Moment hierarchy for the transverse-field Ising ferromagnet on the columnar dimer square lattice, J = (−0.4, −1, −0.2), h = 1.5

Spins 1/2 with Pauli matrices X, Y, Z sit on the infinite columnar dimer square lattice. Its 2D cell has two sites (A1, A2), and A2(−1,0) is A2 shifted by (−1,0) cells. Each cell's four bonds form three symmetry classes:
class 1, J₁ = −0.4: A1–A2 (making dimers)
class 2, J₂ = −1: A1–A2(−1,0) (making dimers)
class 3, J₃ = −0.2: A1–A1(0,1), A2–A2(0,1) (making chains)
H = Σ J ZᵢZⱼ − h Σ Xᵢ counts each bond once, with h = 1.5. Bound the ground-state energy per site, e.

Bounds and proved ranges are rounded outwards (lower ends down, upper ends up), and a tiny safety margin can shift even round values. Gaps and percentages come from the printed numbers.

Let z₁, z₂, z₃ be the means of ⟨ZZ⟩ over each class and x that of ⟨X⟩ over the sites. Then e = −0.2 z₁ − 0.5 z₂ − 0.2 z₃ − 1.5 x. A site's X term anticommutes with its half of its bonds, of norm 0.9. Their squares add, so e ≥ −√(1.5² + 0.9²) ≥ −1.7493.

Any state bounds e from above. These repeat a unit along the given cell vectors, perhaps with commuting or disjoint gates on top, so that interval arithmetic can evaluate them on the infinite lattice.
optimized unit | repeated by | e ≤
two unentangled spins | (1,0) (0,1) | −1.525 + 10⁻⁶
two spins with 4 commuting gates exp(−iθSᶻSᶻ), one a bond, in local axes | (1,0) (0,1) | −1.5980
one 16-site cluster | (2,−2) (1,3) | −1.5959
one 16-site cluster joined by four 4-site gates | (2,0) (0,4) | −1.6039

The matrix ⟨P†Q⟩ over any list of operators is positive semidefinite in every state. A ground state averaged over symmetries keeps its energy, so entries can be equated under translations and 4 point operations, and many vanish or coincide by spin symmetries and time reversal. Optimizing over the remaining entries, or moments, is a semidefinite program, whose dual certificate is verified in interval arithmetic. The list is centred on A1, with 1 included, and reach is the sum of an operator's sites' distances from the centre, in bonds. For example, with A1, A2, A2(−1,0), A1(0,1) as sites 0 to 3, the matrix's real part includes
P \ Q | Z₀ | Z₁ | Z₂ | Z₃ | iY₀
Z₀ | 1 | z₁ | z₂ | z₃ | x
Z₁ | z₁ | 1 | ⟨Z₁Z₂⟩ | ⟨Z₁Z₃⟩ | 0
Z₂ | z₂ | ⟨Z₁Z₂⟩ | 1 | ⟨Z₂Z₃⟩ | 0
Z₃ | z₃ | ⟨Z₁Z₃⟩ | ⟨Z₂Z₃⟩ | 1 | 0
iY₀ | x | 0 | 0 | 0 | 1

rung | operators added (how many) | moments | e ≥ | relative gap to −1.6039 | uncertified z₁, z₂, z₃, x | seconds
1 | X, Y, Z to reach 1 (15); H's own bond strings to reach 1 (4) | 29 | −1.6416 | 2.4% | 0.34, 0.43, 0.29, 0.87 | <0.1
2 | X, Y, Z to reach 2 (39); H's own bond strings to reach 3 (16) | 123 | −1.6160 | 0.75% | 0.25, 0.39, 0.19, 0.89 | <0.1
3 | other Pauli strings on bonds to reach 1 (32) | 246 | −1.6113 | 0.46% | 0.21, 0.36, 0.16, 0.91 | 0.1
4 | products of spins two steps apart to reach 2 (126) | 902 | −1.6105 | 0.41% | 0.20, 0.36, 0.15, 0.91 | 0.8
5 | three-spin products to reach 2 (162) | 1064 | −1.6104 | 0.41% | 0.20, 0.35, 0.15, 0.91 | 2
6 | X, Y, Z to reach 5 (183); H's own bond strings to reach 5 (36) | 6311 | −1.6067 | 0.17% | 0.17, 0.34, 0.11, 0.92 | 59
Three-spin products live on connected triples.

Starting from rung 5's −1.6104, each group of operators is either dropped or extended by one shell, and the extensions' gains were used to choose rung 6:
operators | e ≥ if dropped | next reach (how many) | moments | e ≥ if extended
X, Y, Z | −1.6104 | 3 (75) | 2161 | −1.6075
H's own bond strings | −1.6104 | 5 (36) | 1768 | −1.6102
other Pauli strings on bonds | −1.6105 | 3 (128) | 2858 | −1.6102
products of spins two steps apart | −1.6107 | not run | – | –
three-spin products | −1.6105 | not run | – | –
Dropping products of spins two steps apart costs most, 0.0003 or 4.6% of that rung's gap. Of the extensions that were run, that of X, Y, Z gains most, 0.0029 or 45% of that rung's gap.

Rung 6 raises the −1.7493 found by hand to −1.6067, with a separate certificate that isn't printed. So −1.6067 ≤ e ≤ −1.6039, which is 0.0789 to 0.0817 below the unentangled state's −1.525. Quantum Monte Carlo on 960 sites at temperature 1/10 gives an uncertified −1.6070 ± 0.0003, which is 0.0003 below the lower bound, but within its error of it. Minimizing and maximizing a mean under rung 5 and e ≤ −1.6039 bounds it too.
symmetry-averaged mean | rung 6, uncertified | best trial state | proved range
z₁ | 0.165 | 0.143 | 0.084 to 0.315
z₂ | 0.339 | 0.327 | 0.260 to 0.447
z₃ | 0.111 | 0.089 | not run
x | 0.921 | 0.929 | 0.853 to 0.951
ZZ on A1–A2(0,1) (2 steps) | 0.056 | not run | −0.012 to 0.234
ZZ on A1–A2(−1,1) (2 steps) | 0.089 | not run | 0.022 to 0.245
ZZ on A1–A1(1,1) (3 steps) | 0.042 | not run | −0.036 to 0.242
ZZ on A1–A2(0,2) (3 steps) | 0.022 | not run | not run
ZZ on A1–A1(1,2) (4 steps) | 0.020 | not run | not run

At other values of h, rung 5 and a state with commuting gates, its repeating unit and angles chosen afresh for each row, give these bounds, beside the rung's uncertified means:
h | e ≥ | e ≤ | relative gap | z₁ | z₂ | z₃ | x | ZZ on A1–A2(0,1)
0 | −0.9001 | −0.8999 | 0.022% | 1.00 | 1.00 | 1.00 | 0.00 | 1.00
0.5 | −0.9708 | −0.9704 | 0.041% | 0.92 | 0.92 | 0.91 | 0.29 | 0.91
1 | −1.2028 | −1.1934 | 0.79% | 0.56 | 0.65 | 0.54 | 0.66 | 0.53
2 | −2.0796 | −2.0751 | 0.22% | 0.12 | 0.25 | 0.07 | 0.96 | 0.04
2.5 | −2.5630 | −2.5607 | 0.090% | 0.09 | 0.20 | 0.05 | 0.97 | 0.02
3.5 | −3.5446 | −3.5438 | 0.023% | 0.06 | 0.14 | 0.03 | 0.99 | 0.01